First stop band of a dielectric stack of three layers

An infinite stack of period 1 has thicknesses d = 0.7, 0.1 and 0.2 and permittivities ε = 4, 3 and 9. Let ν be the period over the vacuum wavelength, and λ = (2πν)². At normal incidence −(p u′)′ = λ w u, with p = 1 and w = ε. Bound the edges ν₁ and ν₂ of the first gap.

Bounds are rounded outwards (lower ones down, upper ones up). Percentages come from the printed numbers, and those after “at least” are rounded down.

The edges are the two lowest antiperiodic eigenvalues λⱼ = 1/xⱼ, and by Hadamard's theorem the period's transfer matrix has (2 + tr T)/4 = Π(1 − λxⱼ). A layer with r = d/p, m = wd and φ² = λrm multiplies (u, pu′) by [[cos φ, r sin φ/φ], [−λm sin φ/φ, cos φ]]. The running product T is a power series with exact rational coefficients, shown here cut short and rounded:

through layer | r | m | T₁₁ | T₁₂ | T₂₁ | T₂₂
1 | 0.7 | 2.8 | 1 − 0.98λ + 0.16007λ² | 0.7 − 0.22867λ | −2.8λ + 0.91467λ² | 1 − 0.98λ + 0.16007λ²
2 | 0.1 | 0.3 | 1 − 1.275λ + 0.26767λ² | 0.8 − 0.33767λ | −3.1λ + 1.2522λ² | 1 − 1.205λ + 0.24445λ²
3 | 0.2 | 1.8 | 1 − 2.075λ + 0.79020λ² | 1 − 0.73467λ | −4.9λ + 4.2132λ² | 1 − 2.825λ + 1.1610λ²

The full, unrounded product has
(2 + tr T)/4 ≈ 1 − 1.225 λ + 0.4877896 λ² − 0.07713718 λ³ + 0.006520710 λ⁴ − 0.0003426868 λ⁵ + …

The xⱼ are the Green's operator's eigenvalues, all positive, and Newton's identities give its traces sₙ = Σ xⱼⁿ:
s₁ = Σr Σm/4 = 1×4.9/4 = 1.225
s₂ ≈ 1.225 s₁ − 0.4877896 × 2 ≈ 0.5250458
s₃ ≈ 1.225 s₂ − 0.4877896 s₁ + 0.07713718 × 3 ≈ 0.2770504
s₄ ≈ 1.225 s₃ − 0.4877896 s₂ + 0.07713718 s₁ − 0.006520710 × 4 ≈ 0.1516851
s₅ ≈ 1.225 s₄ − 0.4877896 s₃ + 0.07713718 s₂ − 0.006520710 s₁ + 0.0003426868 × 5 ≈ 0.08489806

Since x₁ ≤ s₁, ν₁ ≥ 0.143 (Lyapunov, Krein). The ratio sₙ/sₙ₋₁ bounds x₁ from below, being a weighted mean of the xⱼ. Likewise the roots of (s₃ − xs₂)(s₅ − xs₄) = (s₄ − xs₃)² are Ritz values, and bound x₁ and x₂ from below. From these s₂ to s₅, x² − 0.884304x + 0.177721 ≈ 0, so x₁ ≥ 0.57548 and x₂ ≥ 0.308. Each leaves less of s₅ for the other: x₁⁵ + x₂⁵ ≤ s₅, with x₂ ≤ x₁, gives x₁ ≤ 0.60660 and x₂ ≤ 0.466. The exact traces confirm all four. Without rounding, in terms of ν = 1/(2π√x), and ending at other traces, against a true gap of about 0.04278 (uncertified, from the roots of 2 + tr T):

last trace | ν₁ | ν₂ | share of the gap proved
1 | ≥ 0.143 | ≥ 0.203 | none
2 | [0.186, 0.244] | ≥ 0.222 | none
3 | [0.197, 0.220] | ≥ 0.223 | 7.01%
4 | [0.201, 0.215] | [0.226, 0.556] | 25.7%
5 | [0.2043, 0.2098] | [0.233, 0.287] | 54.2%
6 | [0.20624, 0.20706] | [0.2446, 0.2538] | 87.8%
7 | [0.206546, 0.206625] | [0.2486, 0.2500] | 98.1%
8 | [0.2065760, 0.2065832] | [0.24925, 0.24944] | 99.7%
9 | [0.2065787, 0.2065795] | [0.249345, 0.249369] | 99.97%

Nine traces take 22 ms and forbid 0.2065795 < ν < 0.249345, a band 19% as wide as its central frequency. By their upper bounds, the two edges supply at least 48% and 33% of s₁, and 75% and 24% of s₃. The travel time is Σ√(rm) ≈ 1.40 + 0.173 + 0.600, so Bragg's condition gives ν ≈ 0.230, inside the gap.